Two electrons in a plane in a cavity of radius 4: a lower bound from the local energy, built term by term

Electrons 1 and 2 move in the xy plane around a fixed centre. Their distances from it are a and b, and from each other u, and ∇ acts on the coordinates of both. A hard wall confines them to a ≤ 4 and b ≤ 4. E is the ground-state energy. In atomic units
  H = −∇²/2 + V, with V = 1/u.
A large variational calculation gives E ≈ 0.827992 (computed). The task is to prove a lower bound without a basis set.

Use Hylleraas's coordinates s = a + b, t = a − b and u. Let p = ab, and let c = (a² + b² − u²)/(2ab) be the cosine of the angle at the centre. So V = 1/u, and the configurations are |t| ≤ u ≤ s, with a ≤ 4 and b ≤ 4. The lowest state is unique and has no nodes, so it is a function of s, t and u that is even in t. With Δ = ∇²,
  |∇s|² = 2, |∇t|² = 2, |∇u|² = 2, ∇s·∇t = 0, ∇s·∇u = s(1 − c)/u, ∇t·∇u = t(1 + c)/u, Δs = s/p, Δt = −t/p, Δu = 2/u.

The local energy of φ = exp(−S) is
  W = Hφ/φ = V + ΔS/2 − |∇S|²/2.
For any state ψ of this form, integration by parts gives ⟨ψ|H − W|ψ⟩ = ∫|∇ψ − ψ∇φ/φ|²/2 ≥ 0, so E ≥ inf W (Barta's inequality). Here S must be finite inside the region. It may have cusps, but no kink across a surface, which would add a delta function to W. W is concave in the coefficients of S, so optimizing them is a convex problem with one constraint for each configuration, and only a few constraints are active. Adding a multiple of f to S changes W at the rate Δf/2 − ∇S·∇f. It can raise the best bound by at most its coefficient times the sum of these rates, weighted by the active constraints' Lagrange multipliers. Limits are for ε → 0⁺. Where W diverges, the constraint is that its leading coefficient is not negative, and the rates are those of that coefficient. The rates use the printed coefficients. Multipliers and optimized values are only computed. The multipliers add up to 1, apart from those where W diverges, and negligible ones are left out. “Proved” means that W ≥ the bound, with its denominators cleared, was verified rigorously for all configurations by Bernstein subdivision. Proved bounds are rounded down, and the gaps and their percentages come from the bounds and E as printed.

Start with S = αu + β(ln(16 − a²) + ln(16 − b²)), for which
  W = (α + 1)/u − α² − 2β/(16 − a²) − 2βa²/(16 − a²)² − 2β/(16 − b²) − 2βb²/(16 − b²)² − (−βa/(16 − a²) − βb/(16 − b²))² − (βb/(16 − b²) − βa/(16 − a²))² − αs(1 − c)(−βa/(16 − a²) − βb/(16 − b²))/u − αt(1 + c)(βb/(16 − b²) − βa/(16 − a²))/u.
With β = −1 and α = −0.1, E ≥ 0.6 is proved, which leaves a gap of 0.23 to the computed E.
At the optimum, the active constraints are:
  (1) s = 3.5, t = 0, u = 3.5 (in line on opposite sides of the centre): multiplier 1
  (2) s = 4, t = 4 − ε, u = 4 (electron 2 at the centre, electron 1 at the wall, in line on opposite sides of the centre): ε²W → −2β² − 2β, multiplier 0.15
Constraint (1) lies on s = u, t = 0, where
  W = (α + 1)/u − 16β/(64 − u²) − 16βu²/(64 − u²)² − (α − 4βu/(64 − u²))².

Each new term comes from a scan of simple ones, with constants sized from the variational wave function. Every candidate in turn is added, with all the coefficients roughly optimized, and one is picked by how much of the gap it closes, with a penalty for a long Δf. The other candidates shown are sampled afterwards, favouring those that gain, but leaving out any that beat it or nearly tie. Pairs of the candidates shown are tried too, though some may be skipped. A pair is kept only if it looks clearly better than those tried that include the term picked and have no tiny coefficient. The search also tries dropping a term that it added earlier, or changing any constant in it. These tries are reported only when they are adopted.

Round 1. About 110 candidates are tried for a term γf, including these:
  f = a² + b², Δf = 8.
  f = t²/(s + u), Δf = 4/(s + u) − 2t²/(p(s + u)) − 2t²(3 + 2c)/(u(s + u)²) − st²/(p(s + u)²) + 4st²(1 − c)/(u(s + u)³) + 8t²/(s + u)³. It makes εW → −5γ/4 at s = 2 + ε, t = 2, u = 2, so γ ≤ 0.
  f = st²/(s² + t²), Δf = 4s(s⁴ − 7s²t² + 4t⁴)/((s² + t²)²(s² − t²)). It makes εW → −γ/2 at s = 2 + ε, t = 2, u = 2, so γ ≤ 0.
  f = ln(50 + s² + t²), Δf = 8(100 + s² + t²)/(50 + s² + t²)².
One more from the sample is left out, because its weighted sum of rates is unreliable.
With all the coefficients optimized again:
  f | rates at (1), (2) | weighted sum | best γ | bound
  a² + b² | 2.8, 0 | 2.8 | 0.039 | 0.727
  t²/(s + u) | 0.29, 0 | 0.29 | no gain (meaning under about 1% of what is left to gain)
  st²/(s² + t²) | 0.57, 0 | 0.57 | no gain
  ln(50 + s² + t²) | 0.078, 0 | 0.078 | 1.3 | 0.705
Keep a² + b², so that S = αu + β(ln(16 − a²) + ln(16 − b²)) + γ(a² + b²).
With γ = 0.04, β = −0.99 and α = −0.3, E ≥ 0.722 is proved, which leaves a gap of 0.11.
At the optimum, the active constraints are:
  (1) s = 4.53, t = 0, u = 3.22 (91° apart as seen from the centre): multiplier 0.998
  (2) s = 7.8, t = 0, u = 1 (15° apart as seen from the centre): multiplier 0.002
Constraint (1) lies on t = 0, where
  W = −α²(s² − u²)/s² + (α + 1)/u + 4γ − 16β/(64 − s²) − 16βs²/(64 − s²)² − (αu/s + γs − 4βs/(64 − s²))².

Round 2. About 110 candidates are tried for a term δf, including these:
  f = ln(3 + u), Δf = 2/(u(3 + u)) − 2/(3 + u)².
  f = u/(1 + s), Δf = 2/(u(1 + s)) − 2s(1 − c)/(u(1 + s)²) − su/(p(1 + s)²) + 4u/(1 + s)³. It makes εW → −2δ/9 at s = 2 + ε, t = 2, u = 2, so δ ≤ 0.
  f = t⁴/(5 + s)⁴, Δf = 24t²/(5 + s)⁴ − 4t⁴/(p(5 + s)⁴) − 4st⁴/(p(5 + s)⁵) + 40t⁴/(5 + s)⁶. It makes εW → −288δ/16807 at s = 2 + ε, t = 2, u = 2, so δ ≤ 0.
  f = s²u, Δf = 2s²(3 − 2c)/u + 4u + 2s²u/p. It makes εW → 8δ at s = 2 + ε, t = 2, u = 2, so δ ≥ 0.
  f = ln(5 + s² + t²), Δf = 8(10 + s² + t²)/(5 + s² + t²)².
  f = t⁴, Δf = 24t² − 4t⁴/p. It makes εW → −32δ at s = 2 + ε, t = 2, u = 2, so δ ≤ 0.
  f = u², Δf = 8.
The rates are left out, because not all their weighted sums are reliable.
With all the coefficients optimized again:
  f | best δ | bound
  ln(3 + u) | −2.6 | 0.785
  u/(1 + s) | no gain
  t⁴/(5 + s)⁴ | no gain
  s²u | 0.0018 | 0.738
  ln(5 + s² + t²) | −0.026 | 0.729
  t⁴ | no gain
  u² | 0.023 | 0.771
Keep ln(3 + u), so that S = αu + β(ln(16 − a²) + ln(16 − b²)) + γ(a² + b²) + δ ln(3 + u).
With δ = −2.6, γ = 0.039, β = −0.996 and α = 0.106, E ≥ 0.785 is proved, which leaves a gap of 0.043.
At the optimum, the active constraints are:
  (1) s = 4.38, t = 0, u = 4.38 (in line on opposite sides of the centre): multiplier 0.757
  (2) s = 5.2, t = 0, u = 1.5 (34° apart as seen from the centre): multiplier 0.24
  (3) s = 7.78, t = 0, u = 0.41 (6° apart as seen from the centre): multiplier 0.003

Round 3. About 110 candidates are tried for a term ηf, including these:
  f = 1/(20 + s + u), Δf = −2/(u(20 + s + u)²) − s/(p(20 + s + u)²) + 8/(20 + s + u)³ + 4s(1 − c)/(u(20 + s + u)³). It makes εW → −η/576 at s = 2 + ε, t = 2, u = 2, so η ≤ 0.
  f = u²/(50 + s²), Δf = 8/(50 + s²) − 8s²(1 − c)/(50 + s²)² − 4u²/(50 + s²)² − 2s²u²/(p(50 + s²)²) + 16s²u²/(50 + s²)³. It makes εW → −4η/729 at s = 2 + ε, t = 2, u = 2, so η ≤ 0.
  f = s²t², Δf = 4s² + 4t².
  f = 1/(10 + s + u), Δf = −2/(u(10 + s + u)²) − s/(p(10 + s + u)²) + 8/(10 + s + u)³ + 4s(1 − c)/(u(10 + s + u)³). It makes εW → −η/196 at s = 2 + ε, t = 2, u = 2, so η ≤ 0.
  f = u(s² + t²), Δf = 2(s² + t² + 12u²)/u.
With all the coefficients optimized again:
  f | rates at (1), (2), (3) | weighted sum | best η | bound
  1/(20 + s + u) | 0.0010, −0.00015, 0.020 | 0.00078 | no gain
  u²/(50 + s²) | −0.047, 0.072, 0.043 | −0.018 | −0.41 | 0.789
  s²t² | 38, 54, 120 | 42 | 0.00058 | 0.808
  1/(10 + s + u) | 0.0028, 0.000031, 0.047 | 0.0023 | no gain
  u(s² + t²) | 21, 30, 56 | 23 | 0.00041 | 0.791
Keep s²t², so that S = αu + β(ln(16 − a²) + ln(16 − b²)) + γ(a² + b²) + δ ln(3 + u) + ηs²t².
With η = 0.0006, δ = −2.6, γ = 0.042, β = −0.986 and α = 0.105, E ≥ 0.8071 is proved, which leaves a gap of 0.021.
At the optimum, the active constraints are:
  (1) s = 2.5, t = 0, u = 2.5 (in line on opposite sides of the centre): multiplier 0.46
  (2) s = 4.97, t = 1.5, u = 4.97 (in line on opposite sides of the centre): multiplier 0.28
  (3) s = 3.8, t = 0, u = 3.8 (in line on opposite sides of the centre): multiplier 0.2
  (4) s = 6.87, t = 0, u = 0.92 (15° apart as seen from the centre): multiplier 0.06

Round 4. About 110 candidates are tried for a term ζf, including these:
  f = (s² + t²)², Δf = 48(s² + t²).
  f = su, Δf = 2s(2 − c)/u + su/p. It makes εW → 2ζ at s = 2 + ε, t = 2, u = 2, so ζ ≥ 0.
  f = t²/(10 + s)², Δf = 4/(10 + s)² − 2t²/(p(10 + s)²) − 2st²/(p(10 + s)³) + 12t²/(10 + s)⁴. It makes εW → −7ζ/216 at s = 2 + ε, t = 2, u = 2, so ζ ≤ 0.
  f = t²u², Δf = 8t²(2 + c) + 4u² − 2t²u²/p. It makes εW → −16ζ at s = 2 + ε, t = 2, u = 2, so ζ ≤ 0.
  f = t²/(5 + s)², Δf = 4/(5 + s)² − 2t²/(p(5 + s)²) − 2st²/(p(5 + s)³) + 12t²/(5 + s)⁴. It makes εW → −36ζ/343 at s = 2 + ε, t = 2, u = 2, so ζ ≤ 0.
With all the coefficients optimized again:
  f | rates at (1), (2), (3), (4) | weighted sum | best ζ | bound
  (s² + t²)² | 160, −290, 270, −3600 | −170 | −0.0000046 | 0.8086
  su | 5.9, −8.9, 2.2, 8.8 | 1.2 | 0.00063 | 0.8087
  t²/(10 + s)² | 0.013, −0.0061, 0.011, 0.0070 | 0.0069 | no gain
  t²u² | 13, −65, 29, 1.7 | −6.3 | −0.00056 | 0.8118
  t²/(5 + s)² | 0.036, −0.011, 0.026, 0.014 | 0.020 | no gain
Keep t²u², so that S = αu + β(ln(16 − a²) + ln(16 − b²)) + γ(a² + b²) + δ ln(3 + u) + ηs²t² + ζt²u².
With ζ = −0.0006, η = 0.00115, δ = −2.6, γ = 0.045, β = −0.973 and α = 0.096, E ≥ 0.8113 is proved, which leaves a gap of 0.017.

So far, S = 0.096u − 0.973(ln(16 − a²) + ln(16 − b²)) + 0.045(a² + b²) − 2.6 ln(3 + u) + 0.00115s²t² − 0.0006t²u²
gives E ≥ 0.8113. The gap is 7.3% of the first one. Optimized, all the terms give 0.8118, and leaving out one that was added earlier would give:
  without a² + b²: 0.738
  without ln(3 + u): 0.755
  without s²t²: 0.785

The search went further. Those steps are left out, as each gained little or was not proved, but they did lead to a better bound. The best one proved is E ≥ 0.8126, which leaves a gap of 0.015, and comes from
  S = 0.095u − 0.987(ln(16 − a²) + ln(16 − b²)) + 0.045(a² + b²) − 2.6 ln(3 + u) + 0.00112s²t² − 0.0005t²u² − 0.0001(a⁴ + b⁴).